Stretching zero-point energy of 1-chloro-2-fluoroethane

Consider the 7 bonds of 1-chloro-2-fluoroethane (SMILES FCCCl), with the dihedral Cl–C–C–F near 180°, leaving out all other motion: 1 is C–Cl (1.800 Å, a = 1.65 Å⁻¹); 2 is C–C (1.519 Å, a = 1.79 Å⁻¹); 3 is C–F (1.380 Å, a = 1.99 Å⁻¹); 4 and 5 are C–H (1.099 Å, a = 1.95 Å⁻¹); 6 and 7 are C–H (1.103 Å, a = 1.95 Å⁻¹). With Δrᵢ a bond's extension and aᵢ its Morse parameter, let xᵢ = aᵢΔrᵢ ∈ ℝ, pᵢ = −i∂/∂xᵢ and yᵢ = 1 − exp(−xᵢ). Wilson's kinetic matrix and B3LYP/def2-SVP force constants, rounded and without couplings under 0.4%, give symmetric matrices g and f. In cm⁻¹, H = p·gp + y·fy, with

p·gp = 5.14p₁² + 9p₂² + 9.08p₃² + 68.9(p₄² + p₅² + p₆² + p₇²) − 2.8(p₁p₂ + p₁p₄ + p₁p₅) − 3.2p₂p₃ − 3.5(p₂p₄ + p₂p₅ + p₄p₅) − 3.4(p₂p₆ + p₂p₇ + p₆p₇) − 3.6(p₃p₆ + p₃p₇),
y·fy = 30600y₁² + 35900y₂² + 37100y₃² + 35600(y₄² + y₅²) + 34600(y₆² + y₇²) + 2700y₁y₂ + 740y₁y₃ + 940(y₁y₄ + y₁y₅) + 260(y₁y₆ + y₁y₇) + 5100y₂y₃ + 810(y₂y₄ + y₂y₅) + 920(y₂y₆ + y₂y₇) + 2800(y₃y₆ + y₃y₇) + 320y₄y₅ + 510y₆y₇.

Bound its lowest eigenvalue E. All claims are about this model, not about experiment.

Bounds, including any figure marked "at least", are rounded outwards (lower ones down, upper ones up); within lower bounds, ε and d·η/2 are rounded up, and the bonds' energies down. The percentages below come from the printed numbers.

Uncoupled, each bond would be a Morse oscillator with energy √(gᵢᵢfᵢᵢ) − gᵢᵢ/4, in all 395.305 + 566.169 + 578.133 + 2·1548.930 + 2·1526.776 = 7691.019. Since |2gᵢⱼpᵢpⱼ| ≤ ε(gᵢᵢpᵢ² + gⱼⱼpⱼ²) for ε = |gᵢⱼ|/√(gᵢᵢgⱼⱼ), and likewise for f, paying for the cross terms leaves the shares (0.644, 0.337, 0.679, 0.828, 0.828, 0.834, 0.834) of the gᵢᵢ and (0.91, 0.837, 0.839, 0.968, 0.968, 0.934, 0.934) of the fᵢᵢ. So E ≥ 302.77 + 301.12 + 436.53 + 2·1387.86 + 2·1348.34 = 6512.82, and with one quantum in bond 2 the next level is at least 7110.54.

Completing a square with any vector field F(x) gives p·gp ≥ div F − F·g⁻¹F. Take F = N(y − η) for a matrix N with diagonal d, so that div F = Σdᵢ(1 − yᵢ), and put η = f⁻¹d/2. What remains is a quadratic form, and

E ≥ tr N − d·η/2 whenever f − Nᵀg⁻¹N ⪰ 0.

For N = diag(294, 368.1, 492.8, 1475.3, 1475.3, 1466, 1466) that matrix has the pivots 12700, 18600, 8800, 2950, 1990, 1950, 7.83, and E ≥ 7037.5 − 63.17. The choice N = √(gf) makes the matrix vanish. Its trace is half the sum of the harmonic frequencies 758.1, 1069.8, 1204.5, 3057.1, 3099.2, 3114.3, 3164.7, which before their rounding is at least 7733.82. It has d = (389.86, 556.13, 571.90, 1565.31, 1565.31, 1542.66, 1542.66) and η = (0.00518, 0.00610, 0.00559, 0.0217, 0.0217, 0.0218, 0.0218), whose unrounded values give d·η/2 ≤ 71.99.

From above, take the product of exp(−bᵢ(1 − mᵢ)xᵢ + bᵢyᵢ), with b = (77.16, 63.16, 63.92, 22.73, 22.73, 22.41, 22.41) and means ⟨y⟩ = m = (0.00528, 0.00626, 0.00569, 0.0218, 0.0218, 0.0218, 0.0218). Its energy is 3810.59 (kinetic) + 3810.58 (variances) + 72.32 (m·fm). Ritz's method multiplies it by polynomials in y. Each distance below is to the best opposite bound, 7661.83 or 7661.95, relative to the anharmonic correction 71.99.

method | bound | distance | time
N diagonal | ≥ 6974.33 | 955% | 30 ms
N on bonds that meet (31 entries) | ≥ 7659.0 | 4.1% | 50 ms
N full (49 entries) | ≥ 7661.83 | 0.17% | 20 ms
degree 0 (1 function) | ≤ 7693.5 | 44% | 50 ms
degree 2 (36 functions) | ≤ 7663.1 | 1.8% | 50 ms
degree 4 (330 functions) | ≤ 7661.99 | 0.22% | 80 ms
degree 6 (1716 functions) | ≤ 7661.95 | 0.17% | 200 ms
degree 8 (6435 functions) | ≤ 7661.95 | 0.17% | 500 ms

Temple's inequality cannot start, since 7110.54 is 551 below the trial energy. So 7661.83 ≤ E ≤ 7661.95 for 1-chloro-2-fluoroethane, and the uncoupled value is too high by at least 29.

Forcing some entries of N to zero, and maximizing its trace again, shows what the 5 kinds of pair with the largest |NᵢⱼNⱼᵢ| are worth; the loss is the fall in the lower bound. Couplings are relative to the geometric mean of the diagonal, and the correlation of the y's is the Ritz state's.

pairs | bonds | in g | in f | correlation | loss
(1,2) | C–Cl, C–C | −0.206 | 0.041 | −0.126 | 81
(2,3) | C–C, C–F | −0.177 | 0.070 | −0.126 | 64
(2,4) (2,5) | C–C, C–H | −0.070 | 0.011 | −0.036 | 73
(2,6) (2,7) | C–C, C–H | −0.068 | 0.013 | −0.035 | 70
(4,5) | C–H, C–H | −0.025 | 0.004 | −0.015 | 33

For other masses, recalculate the full N, and the Ritz value at degree 8 with b and m adapted to the new g. A deuteron on bond 4 makes g₄₄ = 37.12 and 7251.00 ≤ E ≤ 7251.13. A deuteron on bond 6 makes g₆₆ = 37.12 and 7256.54 ≤ E ≤ 7256.66. In this model deuterium therefore prefers bond 4 (C–H), by at least 5.4 cm⁻¹.

Gaps and ratios use the printed bounds unless stated. Intermediate decimals and uncertified values are each rounded from full precision. The final lower bound is that of the full N, kept to eight decimals.